Order of two Bloch levels at M in a tetragonal lattice with space group P4/ncc

A particle in the infinite continuum has H = −∇² + V, with

V = −0.3 C₁ − 0.2 C₂
C₁ = sin x sin 2z + sin y sin 2z
C₂ = sin 2x cos y sin 3z − cos x sin 2y sin 3z

The coordinates are the phases bᵢ·r of the cell's reciprocal basis, so ∇² = ∂x² + ∂y² + 0.25∂z², with energies in units of ħ²b₁²/2m. Reciprocal vectors G = (h, j, l) have integer entries, and |G|² = h² + j² + 0.25l².

At Bloch vector k = (1/2, 1/2, 0), sector A is odd under (x, y, z) → (−x + π, y, z + π) and (y + π, −x, −z). Sector B is even under (−x + π, y, z + π) and (−y + π, −x + π, z + π). Bound their lowest levels, E_A and E_B, and Δ = E_B − E_A.

Bounds and percentage ranges are rounded outwards (lower limits down, upper ones up), and each term in a sum's upper bound is rounded up. Percentages and bounds on Δ come from the printed numbers.

Term by term V ≥ −(0.3×2 + 0.2×2) = −1, and subdividing the cell proves V ≥ v = −0.601.

Sector A has symmetrized waves of kinetic energy 0.5, 0.75, 1.5, …, of which six are needed.

function | kinetic energy t | mean square
f₁ = cos(x/2 + y/2) − sin(x/2 − y/2) | 0.5 | 1
f₂ = [sin(3x/2 + y/2) + cos(3x/2 − y/2) + sin(x/2 + 3y/2) − cos(x/2 − 3y/2)] sin 2z | 3.5 | 1
f₃ = [sin(3x/2 + y/2) − cos(3x/2 − y/2) − sin(x/2 + 3y/2) − cos(x/2 − 3y/2)] sin 3z | 4.75 | 1
f₄ = cos(3x/2 + 3y/2) sin 3z − sin(3x/2 − 3y/2) sin 3z | 6.75 | 1/2
f₅ = [cos(5x/2 + y/2) + sin(5x/2 − y/2) + cos(x/2 + 5y/2) + sin(x/2 − 5y/2)] sin 3z | 8.75 | 1
f₆ = [sin(5x/2 + 3y/2) + cos(5x/2 − 3y/2) − sin(3x/2 + 5y/2) + cos(3x/2 − 5y/2)] sin 3z | 10.75 | 1

C₁f₁ = (1/2) f₂
C₂f₁ = (1/4) f₃ − (1/2) f₄ + (1/4) f₅ + (1/4) f₆
Vf₁ = −0.15 f₂ − 0.05 f₃ + 0.1 f₄ − 0.05 f₅ − 0.05 f₆

So f₁ has energy θ = 0.5, and squared couplings (after normalization) w₂ = 0.15² = 0.0225, w₃ = 0.05² = 0.0025, w₄ = 0.1²/2 = 0.005, w₅ = 0.05² = 0.0025 and w₆ = 0.05² = 0.0025. W = V − v is nonnegative with mean 0.601 in f₁, so Cauchy–Schwarz gives W ≥ |Wf₁⟩⟨Wf₁|/⟨f₁, Wf₁⟩ (Aronszajn). This rank-one term lifts the lowest level of −∇² + v from −0.101 to at least E, for any E between that and the next level, 0.149, at which Σ w/(t + v − E) ≤ 0.601²/(E + 0.101) − 0.601. At E = 0.14 the left side is 0.0225/2.759 + 0.0025/4.009 + 0.005/6.009 + 0.0025/8.009 + 0.0025/10.009 ≤ 0.009 + 0.001 + 0.001 + 0.001 + 0.001 = 0.013 and the right is at least 0.897, so E_A ≥ 0.14. V averages 0 in f₂, so f₁ + u f₂ has energy (0.5 − 0.3 u + 3.5 u²)/(1 + u²), and u = 0.05 gives E_A ≤ 0.50.

Sector B starts at t = 0.5, 1.5, 1.5, …, of which six are needed.

function | t | mean square
g₁ = sin(x/2 + y/2) + cos(x/2 − y/2) | 0.5 | 1
g₂ = sin(x/2 + y/2) sin 2z + cos(x/2 − y/2) sin 2z | 1.5 | 1/2
g₃ = [cos(3x/2 + y/2) − sin(3x/2 − y/2) + cos(x/2 + 3y/2) + sin(x/2 − 3y/2)] sin 2z | 3.5 | 1
g₄ = [cos(3x/2 + y/2) + sin(3x/2 − y/2) − cos(x/2 + 3y/2) + sin(x/2 − 3y/2)] sin 3z | 4.75 | 1
g₅ = [sin(5x/2 + y/2) − cos(5x/2 − y/2) − sin(x/2 + 5y/2) + cos(x/2 − 5y/2)] sin 3z | 8.75 | 1
g₆ = [cos(5x/2 + 3y/2) − sin(5x/2 − 3y/2) − cos(3x/2 + 5y/2) − sin(3x/2 − 5y/2)] sin 3z | 10.75 | 1

C₁g₁ = g₂ − (1/2) g₃
C₂g₁ = (1/4) g₄ + (1/4) g₅ − (1/4) g₆
Vg₁ = −0.3 g₂ + 0.15 g₃ − 0.05 g₄ − 0.05 g₅ + 0.05 g₆

Here θ = 0.5, and w₂ = 0.3²/2 = 0.045, w₃ = 0.15² = 0.0225, w₄ = 0.05² = 0.0025, w₅ = 0.05² = 0.0025 and w₆ = 0.05² = 0.0025. Now W has mean 0.601, and E = 0.4 lies between −0.101 and 0.899. The sum is 0.045/0.499 + 0.0225/2.499 + 0.0025/3.749 + 0.0025/7.749 + 0.0025/9.749 ≤ 0.091 + 0.010 + 0.001 + 0.001 + 0.001 = 0.104, against 0.601²/0.501 − 0.601 ≥ 0.119, so E_B ≥ 0.4. V averages 0 in g₂, so g₁ + u g₂ has energy (0.5 − 0.3 u + 0.75 u²)/(1 + 0.5 u²), and u = 0.29 gives E_B ≤ 0.46.

So far −0.1 ≤ Δ ≤ 0.32, which leaves the order open. Now let P project on a sector's n functions of least kinetic energy, listed above or not. Ritz's upper bound ignores the rest. Schur's lower bound keeps the couplings to them, but lowers V to −0.601 among them. Aronszajn's lowers W = V + 0.601 ≥ 0 to WP(PWP)⁻¹PW, and also bounds the second level, which Temple's inequality needs.

sector | n | Ritz (upper) | Schur | Aronszajn | Temple | (upper − best lower)/splitting | time
A | 1 | 0.50 | 0.14 | 0.14 | no bound | 840% | 3 ms
A | 3 | 0.500 | 0.488 | 0.488 | 0.352 | 28% | 4 ms
A | 7 | 0.500 | 0.488 | 0.488 | 0.353 | 28% | 5 ms
A | 18 | 0.4919 | 0.4904 | 0.4904 | 0.4514 | 3.5% | 6 ms
A | 40 | 0.4905457 | 0.4905438 | 0.4905438 | 0.4904458 | 0.0044% | 11 ms
A | 91 | 0.49054412 | 0.49054391 | 0.49054391 | 0.49052732 | 0.00049% | 29 ms
B | 1 | 0.500 | 0.399 | 0.412 | 0.312 | 205% | 4 ms
B | 3 | 0.457 | 0.445 | 0.446 | 0.426 | 26% | 4 ms
B | 8 | 0.4492 | 0.4474 | 0.4475 | 0.4404 | 4.0% | 5 ms
B | 18 | 0.44822 | 0.44764 | 0.44764 | 0.44350 | 1.4% | 7 ms
B | 41 | 0.4476854 | 0.4476777 | 0.4476777 | 0.4475917 | 0.018% | 12 ms
B | 91 | 0.44767828 | 0.44767810 | 0.44767810 | 0.44767493 | 0.00042% | 29 ms

Hence −0.04286602 ≤ Δ ≤ −0.04286563, and B is lower. Among all the levels at this k (uncertified), E_A is shared by bands 3 and 4 and E_B is shared by bands 1 and 2.

First-order perturbation theory gives Δ = 0, missing the splitting. Second order gives 0.5 − 0.0225/3 − 0.0025/4.25 − 0.005/6.25 − 0.0025/8.25 − 0.0025/10.25 ≈ 0.4905648 for A, which is provably too high, by 0.048% to 0.049% of |Δ|. For B it gives 0.5 − 0.045/1 − 0.0225/3 − 0.0025/4.25 − 0.0025/8.25 − 0.0025/10.25 ≈ 0.4463648, which is provably too low, by about 3.1% of |Δ|.

Against E_B ≈ 0.447678, at n = 8 the Ritz value, 0.449170, is 0.001492 too high and the Schur bound, 0.447490, is 0.000188 too low. The omitted part of the state has mean kinetic energy 5.8 and mean potential −0.02 (uncertified), where the bound assumes −0.601. Giving every omitted function the least of their kinetic energies, 4.5, makes the Schur bound 0.446528, which multiplies its error by 6.1. Using the floor −1 instead makes the Schur bound 0.447328, which multiplies its error by 1.9.